Lowest level of a quantum-well structure with 200 meV barriers

In this cross-section the outer rectangles reach to infinity. The inner columns are 4, 4 and 3 nm wide, and the inner rows, from the top, 5, 5 and 6 nm high.

  1   [2]   3    4    5
 [6]  [7]  [8]  [9] [10]
 11  [12]  13  [14]  15
[16] [17]  18  [19]  20
 21  [22]  23   24   25

Brackets mark the well material, with V = 0 and effective mass m = 0.1. Elsewhere V = 200 meV and m = 0.1. Bound the lowest level E of −∇·c∇ + V in the plane, where c = (38.1/m) meV·nm², and its binding energy below the continuum of the quantum wells. Where is the coarse lower bound's slack?

Bounds, including those on the binding energy, are rounded outwards (lower ones down, upper ones up). Gaps and binding energies come from the printed bounds.

In meV and nm, c = 381.0 throughout. Motion along any one column or row costs at least that line's one-dimensional lowest level ε.

line | well widths | ε ≥
column 1, 6, 11, 16, 21 | 5 nm and 6 nm | 47.5
column 2, 7, 12, 17, 22 | unbounded | 0
column 3, 8, 13, 18, 23 | 5 nm | 59.9
column 4, 9, 14, 19, 24 | 16 nm | 10.6
column 5, 10, 15, 20, 25 | 5 nm | 59.9
row 1, 2, 3, 4, 5 | 4 nm | 77.2
row 6, 7, 8, 9, 10 | unbounded | 0
row 11, 12, 13, 14, 15 | 4 nm and 3 nm | 76.2
row 16, 17, 18, 19, 20 | unbounded and 3 nm | 0
row 21, 22, 23, 24, 25 | 4 nm | 77.2

The outermost lines put the continuum's edge between 47.520 and 47.521. With ε as the potential along the other axis, and c throughout, the adiabatic bound is E ≥ 33.6 by columns and 30.3 by rows. Hard walls around a 6 nm strip give E ≤ 381.0×π²/36 ≤ 104.5, too high to show binding.

Hersch's method gives each shared border its own number p, and adds p∫ψ² over that border to the energy on one side and −p∫ψ² on the other, which changes nothing in total. Each rectangle then separates into intervals with these Robin coefficients at their ends (c∂ψ/∂n + pψ = 0), and E is at least the lowest rectangle's level. The table gives each interval's two coefficients and its ground state, with rounded constants and coordinates measured within the rectangle, and adds up the exact levels, each rounded down.

rectangle | x ends: ground state | y ends: ground state | level ≥
1 | (open, −150): exp(0.394x) | (−190, open): exp(−0.499y) | 200 − 59.1 − 94.8 = 46.1
2 | (150, 155): cos(0.396x − 0.78) | (−75, open): exp(−0.197y) | 59.6 − 14.8 = 44.8
3 | (−155, 35): cosh(0.425(4−x) + 0.22) | (−180, open): exp(−0.472y) | 200 − 68.8 − 85.1 = 46.1
4 | (−35, 55): sin(0.0634(3−x) + 0.41) | (−245, open): exp(−0.643y) | 200 + 1.5 − 157.6 = 43.9
5 | (−55, open): exp(−0.144x) | (−235, open): exp(−0.617y) | 200 − 8.0 − 145.0 = 47.0
6 | (open, −55): exp(0.144x) | (185, 190): cos(0.370y − 0.92) | −8.0 + 52.2 = 44.2
7 | (55, 40): cos(0.239x − 0.54) | (50, 75): cos(0.239y − 0.50) | 21.7 + 21.6 = 43.3
8 | (−40, 45): sinh(0.0947(4−x) + 1.1) | (145, 180): cos(0.351y − 0.83) | −3.5 + 47.0 = 43.5
9 | (−45, 65): sinh(0.0502(3−x) + 0.30) | (100, 245): sin(0.345(5−y) + 0.49) | −1.0 + 45.4 = 44.4
10 | (−65, open): exp(−0.171x) | (180, 235): sin(0.382(5−y) + 0.55) | −11.1 + 55.4 = 44.3
11 | (open, −110): exp(0.289x) | (−200, −185): cosh(0.570(5−y) − 1.3) | 200 − 31.8 − 124.0 = 44.2
12 | (110, 175): cos(0.381x − 0.65) | (5, −50): cosh(0.177y + 0.074) | 55.4 − 11.9 = 43.5
13 | (−175, −90): cosh(0.506(4−x) − 0.51) | (10, −145): cosh(0.394y + 0.067) | 200 − 97.5 − 59.1 = 43.4
14 | (90, 160): cos(0.427x − 0.51) | (110, −100): sinh(0.260y + 1.5) | 69.5 − 25.9 = 43.6
15 | (−160, open): exp(−0.420x) | (80, −180): cosh(0.476y + 0.47) | 200 − 67.2 − 86.2 = 46.6
16 | (open, −20): exp(0.0525x) | (230, 200): sin(0.342y + 0.51) | −1.1 + 44.4 = 43.3
17 | (20, 240): sin(0.317(4−x) + 0.47) | (60, −5): cos(0.130y − 0.88) | 38.3 + 6.4 = 44.7
18 | (−240, −75): cosh(0.644(4−x) − 0.32) | (55, −10): cos(0.113y − 0.91) | 200 − 158.0 + 4.8 = 46.8
19 | (75, 230): cos(0.448x − 0.41) | (135, −110): sinh(0.287y + 1.1) | 76.6 − 31.4 = 45.2
20 | (−230, open): exp(−0.604x) | (200, −80): sinh(0.191y + 0.38) | 200 − 138.9 − 14.0 = 47.1
21 | (open, −75): exp(0.197x) | (open, −230): exp(0.604y) | 200 − 14.8 − 138.9 = 46.3
22 | (75, 235): sin(0.376(4−x) + 0.55) | (open, −60): exp(0.157y) | 53.9 − 9.5 = 44.4
23 | (−235, 200): cosh(0.618(4−x) + 1.3) | (open, −55): exp(0.144y) | 200 − 145.3 − 8.0 = 46.7
24 | (−200, 140): cosh(0.533(3−x) + 0.85) | (open, −135): exp(0.354y) | 200 − 108.2 − 47.9 = 43.9
25 | (−140, open): exp(−0.367x) | (open, −200): exp(0.525y) | 200 − 51.5 − 105.0 = 43.5

Hence E ≥ 43.3, set by rectangles 7 and 16. Subdividing tightens this. Each row below uses the optimal p on its grid for the lower bound, and Rayleigh–Ritz with piecewise biquadratic functions for the upper one. Those end in exponential tails.

parts per inner side | per open side | numbers p | lower | upper | gap/binding | time
1 | 1 | 40 | 43.95 | 49.38 | 300% | 6 ms
2 | 2 | 180 | 45.20 | 46.48 | 71% | 20 ms
4 | 4 | 760 | 45.55 | 45.85 | 17% | 50 ms
8 | 8 | 3120 | 45.667 | 45.723 | 3.1% | 0.2 s
16 | 17 | 13284 | 45.697 | 45.709 | 0.66% | 1.8 s

It binds by 1.811 to 1.824 meV (the table divides by the first), where the adiabatic bound allows 14.0 and the certificate 4.3.

With undivided rectangles, the best p makes all 25 levels equal, and their Lagrange multipliers act as probabilities. On the best trial state the 25 inequalities have a total slack of 45.709 − 43.95 ≈ 1.8. The shares, uncertified, are:

rectangle | multiplier | trial probability | slack
16 | 26.8% | 22.0% | 8.1%
7 | 16.0% | 18.7% | 4.8%
6 | 10.7% | 11.7% | 5.0%
8 | 9.7% | 10.5% | 3.3%
12 | 9.2% | 8.5% | 9.6%
17 | 6.3% | 6.9% | 5.6%
2 | 5.1% | 4.7% | 4.9%
9 | 3.0% | 3.5% | 1.1%
11 | 3.0% | 3.2% | 24.2%
10 | 1.8% | 2.0% | 0.6%
13 | 1.6% | 1.8% | 5.8%
1 | 1.0% | 1.2% | 9.2%
3 | 0.9% | 1.1% | 5.4%
22 | 1.8% | 1.1% | 3.9%
21 | 1.2% | 1.1% | 5.6%
14 | 0.9% | 0.9% | 0.6%
15 | 0.2% | 0.2% | 1.4%
the other eight together | 0.8% | 0.9% | 0.9%